From DQG towards DQG+T1+T2, one inequality at a time: the peroxynitrite ion (OONO⁻), (10e, 8o)

The model geometry is planar Cs, with these bond lengths in Å: O1–O2 1.35; N–O2 1.33; N–O3 1.21. Angles: O1–O2–N 118°, O3–N–O2 116°. Dihedral: O1–O2–N–O3 0°. H is the Coulomb Hamiltonian of 10 electrons in the 8 natural orbitals of a ¹A′ CASSCF/def2-SVP solution, with 11 inner orbitals (11 a′) kept full. This finite model is defined by its integrals in double precision, and its lower bounds say nothing about the continuum.

Orbitals (Cs labels; main atomic weights):
1 (a″): π(O1–O2); O1 2p 76%, O2 2p 20%
2 (a″): π(N–O3); N 2p 49%, O3 2p 35%
3 (a′): σ(N–O2); O2 2p 55%, N 2p 22%
4 (a′): σ(O1–O2, N–O2); O2 2p 48%, O1 2p 34%
5 (a″): mixed π; O2 2p 56%, O3 2p 35%
6 (a″): π*(N–O); N 2p 47%, O3 2p 26%
7 (a′): σ*(O1–O2); O1 2p 44%, O2 2p 20%, O2 2s 14%
8 (a′): σ*(N–O2); O2 2p 37%, N 2p 31%

The determinant Φ with occupations |22222000⟩ lies at −278.5627 hartree. E is H's lowest singlet eigenvalue, in millihartree (mEh) from there, and −E will be called the correlation energy. Starting from the DQG lower bound, how much does each short violated inequality of type T1 or T2 buy?

Energy bounds are rounded outwards (lower ones down, upper ones up). The gaps and percentages that follow come from the printed numbers.

⟨H⟩ is linear in the one- and two-electron density matrices (the moments), so its minimum under conditions that every state obeys is a lower bound, here certified in interval arithmetic. The minimizing moments are called the optimum. With annihilators a, occupations n = a†a and their total N, ⟨B†B⟩ ≥ 0 for any linear combination B of monomials aa (D), a†a† (Q) or a†a (G). For aaa (T1) or a†aa (T2), the three-electron terms cancel in ⟨B†B + BB†⟩ ≥ 0. The moments are spin-invariant, and obey the sum rules ⟨X(N − 10)⟩ = ⟨XS_z⟩ = 0 for X = 1 or a†a.

Full CI (600 ¹A′ functions) gives a state Ψ with the leading weights |22222000⟩ 0.907, |22220200⟩ 0.027, |20222200⟩ 0.010, |22202020⟩ 0.0049, |12212110⟩ 0.0046, |22211101⟩ 0.0045 and occupations 1.989, 1.972, 1.964, 1.954, 1.928, 0.108, 0.047, 0.038. Ψ proves E ≤ −150.328 and is numerically exact, so a lower bound's gap to that is its own slack. DQG gives E ≥ −162.34, a gap of 8.0% of the correlation energy, and DQG+T1+T2 gives E ≥ −151.454 (0.75%, in 9.6 s). Each step below finds a few monomials that expose a violation in the last optimum, imposes the condition on all their combinations (a small block of its matrix), and minimizes again. Progress is given as a share of the way from DQG to DQG+T1+T2. Moments are uncertified, and those of the DQG optimum include the occupations 1.983, 1.968, 1.958, 1.949, 1.916, 0.125, 0.054, 0.046.

Step 1. The optimum violates T1 on orbitals 2 [π(N–O3)], 5 [mixed π] and 6 [π*(N–O)]. Take B₁ = a₅↑a₂↓a₂↑ and B₂ = a₆↓a₆↑a₅↑ (braces are anticommutators).
rounded mean of | Ψ | DQG
{B₁†, B₁} = n₂↑n₂↓n₅↑ + (1−n₂↑)(1−n₂↓)(1−n₅↑) = 1 − n₂↑ − n₂↓ − n₅↑ + n₂↑n₂↓ + n₂↑n₅↑ + n₂↓n₅↑ | 0.9475 | 0.9428
{B₂†, B₂} = n₅↑n₆↑n₆↓ + (1−n₅↑)(1−n₆↑)(1−n₆↓) | 0.0124 | 0.0093
{B₁†, B₂} = [n₅↑ + (1−n₅↑)]a†₂↑a†₂↓a₆↓a₆↑ = a†₂↑a†₂↓a₆↓a₆↑ | −0.0991 | −0.1062
In the last column the cross term's size exceeds the Cauchy–Schwarz limit √(0.9428×0.0093) = 0.0936. For B = B₁ + 7B₂, ⟨B†B + BB†⟩ = 0.9428 + 49×0.0093 − 14×0.1062 = −0.0883, against 0.1677 in Ψ. Then E ≥ −162.16, up by 0.18, and 1.7% of the way.

Step 2. The optimum violates T2 on orbitals 4 [σ(O1–O2, N–O2)], 7 [σ*(O1–O2)] and 8 [σ*(N–O2)]. Take B₁ = a†₇↓a₈↑a₄↑ and B₂ = a†₇↓a₇↑a₄↑.
rounded mean of | Ψ | after step 1
{B₁†, B₁} = n₄↑(1−n₇↓)n₈↑ + (1−n₄↑)n₇↓(1−n₈↑) = n₇↓ − n₄↑n₇↓ + n₄↑n₈↑ − n₇↓n₈↑ | 0.0130 | 0.0084
{B₂†, B₂} = n₄↑n₇↑(1−n₇↓) + (1−n₄↑)(1−n₇↑)n₇↓ | 0.0078 | 0.0033
{B₁†, B₂} = [n₄↑(1−n₇↓) − (1−n₄↑)n₇↓]a†₈↑a₇↑ = (n₄↑ − n₇↓)a†₈↑a₇↑ | 0.0085 | 0.0082
In the last column the cross term's size exceeds the Cauchy–Schwarz limit √(0.0084×0.0033) = 0.0053. For B = B₁ − B₂, ⟨B†B + BB†⟩ = 0.0084 + 0.0033 − 2×0.0082 = −0.0047, against 0.0038 in Ψ. Then E ≥ −161.90, up by 0.26, and 4.0% of the way.

Step 3. The optimum violates T2 on orbitals 3 [σ(N–O2)], 4 [σ(O1–O2, N–O2)], 6 [π*(N–O)] and 7 [σ*(O1–O2)]. Take B₁ = a†₆↓a₇↑a₄↑ and B₂ = a†₆↓a₇↑a₃↑.
rounded mean of | Ψ | after step 2
{B₁†, B₁} = n₄↑(1−n₆↓)n₇↑ + (1−n₄↑)n₆↓(1−n₇↑) = n₆↓ − n₄↑n₆↓ + n₄↑n₇↑ − n₆↓n₇↑ | 0.0111 | 0.0062
{B₂†, B₂} = n₃↑(1−n₆↓)n₇↑ + (1−n₃↑)n₆↓(1−n₇↑) | 0.0121 | 0.0062
{B₁†, B₂} = [(1−n₆↓)n₇↑ − n₆↓(1−n₇↑)]a†₄↑a₃↑ = −(n₆↓ − n₇↑)a†₄↑a₃↑ | 0.0079 | 0.0090
In the last column the cross term's size exceeds the Cauchy–Schwarz limit √(0.0062×0.0062) = 0.0062. For B = B₁ − B₂, ⟨B†B + BB†⟩ = 0.0062 + 0.0062 − 2×0.0090 = −0.0056, against 0.0074 in Ψ. Then E ≥ −161.83, up by 0.07, and 4.7% of the way.

Step 4. The optimum violates T2 on orbitals 3 [σ(N–O2)], 4 [σ(O1–O2, N–O2)], 6 [π*(N–O)], 7 [σ*(O1–O2)] and 8 [σ*(N–O2)]. Take B₁ = a†₆↓a₇↑a₃↑, B₂ = a†₆↓a₇↑a₄↑ and B₃ = a†₆↓a₈↑a₄↑.
rounded mean of | Ψ | after step 3
{B₁†, B₁} = n₃↑(1−n₆↓)n₇↑ + (1−n₃↑)n₆↓(1−n₇↑) = n₆↓ − n₃↑n₆↓ + n₃↑n₇↑ − n₆↓n₇↑ | 0.0121 | 0.0087
{B₂†, B₂} = n₄↑(1−n₆↓)n₇↑ + (1−n₄↑)n₆↓(1−n₇↑) | 0.0111 | 0.0081
{B₃†, B₃} = n₄↑(1−n₆↓)n₈↑ + (1−n₄↑)n₆↓(1−n₈↑) | 0.0075 | 0.0064
{B₁†, B₂} = [(1−n₆↓)n₇↑ − n₆↓(1−n₇↑)]a†₃↑a₄↑ = −(n₆↓ − n₇↑)a†₃↑a₄↑ | 0.0079 | 0.0084
{B₁†, B₃} = [(1−n₆↓) + n₆↓]a†₃↑a†₇↑a₈↑a₄↑ = a†₃↑a†₇↑a₈↑a₄↑ | −0.0009 | 0.0008
{B₂†, B₃} = [n₄↑(1−n₆↓) − (1−n₄↑)n₆↓]a†₇↑a₈↑ = (n₄↑ − n₆↓)a†₇↑a₈↑ | 0.0046 | 0.0068
For B = B₁ − B₂ + B₃, the last column gives ⟨B†B + BB†⟩ = 0.0087 + 0.0081 + 0.0064 − 2×0.0084 + 2×0.0008 − 2×0.0068 = −0.0056, against 0.0039 in Ψ. Then E ≥ −161.53, up by 0.30, and 7.4% of the way.

Step 5. The optimum violates T1 on orbitals 3 [σ(N–O2)], 4 [σ(O1–O2, N–O2)] and 7 [σ*(O1–O2)]. For B = a₇↑a₄↑a₃↑, {B†, B} = n₃↑n₄↑n₇↑ + (1−n₃↑)(1−n₄↑)(1−n₇↑) = 1 − n₃↑ − n₄↑ − n₇↑ + n₃↑n₄↑ + n₃↑n₇↑ + n₄↑n₇↑ has the mean 0.0010 in Ψ, but −0.0009 in that optimum. Then E ≥ −161.51, up by 0.02, and 7.6% of the way.

Step 6. The optimum violates T1 on orbitals 3 [σ(N–O2)], 4 [σ(O1–O2, N–O2)], 7 [σ*(O1–O2)] and 8 [σ*(N–O2)]. Take B₁ = a₈↑a₄↑a₃↑ and B₂ = a₇↑a₄↑a₃↑.
rounded mean of | Ψ | after step 5
{B₁†, B₁} = n₃↑n₄↑n₈↑ + (1−n₃↑)(1−n₄↑)(1−n₈↑) = 1 − n₃↑ − n₄↑ − n₈↑ + n₃↑n₄↑ + n₃↑n₈↑ + n₄↑n₈↑ | 0.0006 | 0.0002
{B₂†, B₂} = n₃↑n₄↑n₇↑ + (1−n₃↑)(1−n₄↑)(1−n₇↑) | 0.0010 | 0.0000
{B₁†, B₂} = [n₃↑n₄↑ − (1−n₃↑)(1−n₄↑)]a†₈↑a₇↑ = −(1 − n₃↑ − n₄↑)a†₈↑a₇↑ | 0.0000 | −0.0014
In the last column B₂ has a mean square of about zero, which by Cauchy–Schwarz leaves no room for such a cross term. For B = B₁ + B₂, ⟨B†B + BB†⟩ = 0.0002 + 0.0000 − 2×0.0014 = −0.0026, against 0.0016 in Ψ. Then E ≥ −161.44, up by 0.07, and 8.3% of the way.

Step 7. The optimum violates T1 on orbitals 4 [σ(O1–O2, N–O2)], 7 [σ*(O1–O2)] and 8 [σ*(N–O2)]. For B = a₈↑a₇↑a₄↑, {B†, B} = n₄↑n₇↑n₈↑ + (1−n₄↑)(1−n₇↑)(1−n₈↑) = 1 − n₄↑ − n₇↑ − n₈↑ + n₄↑n₇↑ + n₄↑n₈↑ + n₇↑n₈↑ has the mean 0.0003 in Ψ, but −0.0011 in that optimum. Then E ≥ −161.40, up by 0.04, and 8.6% of the way.

Step 8. The optimum violates T2 on orbitals 3 [σ(N–O2)], 4 [σ(O1–O2, N–O2)], 7 [σ*(O1–O2)] and 8 [σ*(N–O2)]. Take B₁ = a†₇↓a₈↑a₃↑, B₂ = a†₈↓a₇↑a₄↑ and B₃ = a†₇↓a₈↑a₄↑, with {B₁†, B₂} = 0.
rounded mean of | Ψ | after step 7
{B₁†, B₁} = n₃↑(1−n₇↓)n₈↑ + (1−n₃↑)n₇↓(1−n₈↑) = n₇↓ − n₃↑n₇↓ + n₃↑n₈↑ − n₇↓n₈↑ | 0.0137 | 0.0171
{B₂†, B₂} = n₄↑n₇↑(1−n₈↓) + (1−n₄↑)(1−n₇↑)n₈↓ | 0.0129 | 0.0141
{B₃†, B₃} = n₄↑(1−n₇↓)n₈↑ + (1−n₄↑)n₇↓(1−n₈↑) | 0.0130 | 0.0096
{B₁†, B₃} = [(1−n₇↓)n₈↑ − n₇↓(1−n₈↑)]a†₃↑a₄↑ = −(n₇↓ − n₈↑)a†₃↑a₄↑ | −0.0112 | −0.0120
{B₂†, B₃} = −[n₄↑ + (1−n₄↑)]a†₇↑a†₇↓a₈↓a₈↑ = −a†₇↑a†₇↓a₈↓a₈↑ | −0.0042 | −0.0069
For B = B₁ + B₂ + 2B₃, the last column gives ⟨B†B + BB†⟩ = 0.0171 + 0.0141 + 4×0.0096 − 4×0.0120 − 4×0.0069 = −0.0060, against 0.0170 in Ψ. Then E ≥ −161.36, up by 0.04, and 9.0% of the way.

Some later steps, taken in the same way:
step | type | the block's lowest eigenvalue | E ≥ | of the way | gap over −E
10 | T1 | −0.00059 | −161.29 | 9.6% | 7.3%
15 | T2 | −0.00064 | −161.09 | 11% | 7.2%
20 | T1 | −0.00038 | −160.89 | 13% | 7.0%
30 | T2 | −0.00053 | −160.68 | 15% | 6.9%
40 | T2 | −0.00016 | −160.54 | 17% | 6.8%

At step 10, withdrawing the block of step 1, 2, 3, 4, 5, 6, 7 or 8 would cost 0.09, 0.19, under 0.01, 0.32, under 0.01, 0.10, under 0.01 or 0.04 mEh. After step 40, the whole matrices still have an eigenvalue of −0.0048 in T1 and −0.0088 in T2.